19 strictly correlated electrons in a three-dimensional harmonic dot

In continuous three-dimensional space, 19 electrons have the angle-averaged density ρ of oscillator orbitals of unit length, with four internal states. By radial nodes and angular momentum, the occupations are 4 in (0, 0), 12 in (0, 1) and 3 in (0, 2). Pairs at distance d repel with w = 1/d. V is the least mean repulsion of any plan, a joint distribution of the 19 positions with density ρ.

Bounds on V and on integrals are rounded outwards (lower ones down, upper ones up), and percentages come from the printed numbers unless stated otherwise. The tangent's constant term is rounded down.

For a closed-form bound, project each position stereographically to a unit vector X in four dimensions, with r = 1.3 on the equator. Then 1/d = cc′/|X − X′| for c² = 2.6/(1.69 + r²). By its tangent in |X − X′|² near 1.45², 1/|X − X′| is at least 0.7064 + 0.328 X·X′. The pair sums are squares of Σc and ΣcX less self-terms, and a mean square is at least the squared mean. With ∫ρc ≥ 15.90, ∫ρc² ≤ 13.79 and |∫ρcX| ≥ 0.12, this gives V ≥ ½[0.7064(15.90² − 13.79) + 0.328(0.12² − 13.79)] ≥ 82.1.

Upper bounds. The mean number N(r) within r is 1, 2, … at r = 0.657, 0.820, 0.937, 1.03, 1.12, 1.20, 1.27, 1.34, 1.41, 1.48, 1.56, 1.63, 1.71, 1.80, 1.89, 2.01, 2.15, 2.37. Cut ρ into 1900 thin shells of equal weight, deal them into 100 equally likely configurations, optimize each one's angles and rotate it at random. Placing electrons at N(r) = t, 1 + t, 2 + t, … for 0 < t < 1 gives V ≤ 90.018, the zigzag t, 2 − t, 2 + t, 4 − t, 4 + t, … gives 89.963, and annealing the deal gives 89.934 (8 s).

Lower bounds. Suppose w ≥ g = u(r) + u(r′) + Σ_{l≤L} K_l(r, r′) P_l(cos θ) at all radii and mutual angles θ, where each kernel K_l is positive semidefinite. Summed over all pairs and self-pairs, its term is a sum of squared multipole moments, which average at least those of ρ (zero for l > 0). So V ≥ 18∫ρu + ½∬ρρK₀ − ½Σ∫ρK_l(r, r). A semidefinite program finds g in 20 radial splines, and interval arithmetic checks it everywhere, lowering it slightly where needed. Gaps to the best plan are relative to its repulsion:
L | unknowns | V ≥ | gap | time | g at r = r′ = 1.4
0 | 210 | 62.077 | 31% | 5 s | 0.357
1 | 420 | 82.428 | 8.3% | 11 s | 0.504 + 0.224 cos θ
2 | 630 | 87.038 | 3.2% | 9 s | 0.551 + 0.297 cos θ + 0.104 P₂
3 | 840 | 89.203 | 0.81% | 11 s | 0.585 + 0.363 cos θ + 0.181 P₂ + 0.070 P₃
4 | 1050 | 89.731 | 0.23% | 12 s | 0.600 + 0.395 cos θ + 0.223 P₂ + 0.105 P₃ + 0.033 P₄
6 | 1470 | 89.844 | 0.10% | 13 s | 0.609 + 0.412 cos θ + 0.249 P₂ + 0.128 P₃ + 0.052 P₄ + 0.013 P₅
8 | 1890 | no gain | 0.10% | 17 s | 0.609 + 0.412 cos θ + 0.249 P₂ + 0.128 P₃ + 0.052 P₄ + 0.013 P₅
Terms of g under 0.0005 in size are left out.

So 89.844 ≤ V ≤ 89.934. What follows is uncertified. In the best plan, multipole fluctuations account for 3% of the unrounded gap (l = 1), 6% (l = 2), 3% (l = 3), 6% (l = 4) and 2% (l = 5). The rest is any other l, w − g on the plan's pairs, and discretization.

The bound's derivative approximates the Kantorovich potential v = δV/δρ; a trap −v would balance the repulsion. The last three columns are averages over the best plan, for an electron at r and for the count within r:
r | N(r) | ρ | v − v(2.8) | r² × outward force | distance to nearest neighbour | count's variance
0.39 | 0.19 | 0.81 | 7.00 | 0.23 | 1.1 | 0.2
0.56 | 0.60 | 0.86 | 6.70 | 0.64 | 1.1 | 0.2
0.89 | 2.57 | 0.88 | 5.86 | 2.42 | 1.1 | 0.8
1.1 | 4.78 | 0.80 | 5.18 | 4.24 | 1.1 | 0.5
1.2 | 6.05 | 0.73 | 4.82 | 5.21 | 1.2 | 0.3
1.4 | 8.82 | 0.58 | 4.09 | 7.27 | 1.2 | 0.6
1.5 | 10.23 | 0.49 | 3.72 | 8.29 | 1.2 | 1.1
1.7 | 12.87 | 0.34 | 3.00 | 10.13 | 1.3 | 1.2
1.8 | 14.04 | 0.27 | 2.65 | 10.93 | 1.3 | 0.9
2.1 | 16.68 | 0.12 | 1.70 | 12.92 | 1.4 | 0.8
2.5 | 18.38 | 0.030 | 0.651 | 14.59 | 1.6 | 0.4
2.8 | 18.82 | 0.0082 | 0 | 15.41 | 2.0 | 0.1

How closely the rounded series for g follow w at r = r′ = 1.4 (rounded and not yet lowered, they can slightly exceed it):
θ | w | L = 1 | L = 2 | L = 4 | L = 8
15° | 2.736 | 0.720 | 0.931 | 1.289 | 1.377
30° | 1.380 | 0.698 | 0.873 | 1.116 | 1.161
45° | 0.933 | 0.662 | 0.787 | 0.903 | 0.914
60° | 0.714 | 0.616 | 0.687 | 0.714 | 0.714
75° | 0.587 | 0.562 | 0.586 | 0.582 | 0.584
90° | 0.505 | 0.504 | 0.499 | 0.501 | 0.504
105° | 0.450 | 0.446 | 0.433 | 0.450 | 0.450
120° | 0.412 | 0.392 | 0.390 | 0.411 | 0.412
150° | 0.370 | 0.310 | 0.359 | 0.364 | 0.370
180° | 0.357 | 0.280 | 0.358 | 0.356 | 0.357

Each program's dual is a relaxed pair distribution. In any plan 19 + 2⟨Σ_{i<j} P_l(cos θ)⟩ is a mean square, but these distributions need to keep it nonnegative only for l ≤ L:
l | L = 1 | L = 2 | L = 4 | L = 8 | plan
1 | 0.2 | 0.02 | 0.1 | 0.1 | 0.1
2 | −148 | 1.4 | 0.1 | 0.2 | 0.3
3 | 46 | −147 | 4 | 3 | 3
4 | 138 | 138 | 2.6 | 5 | 3
5 | −13 | 11 | −47 | 1.4 | 1.3
6 | −73 | 108 | 113 | 30 | 30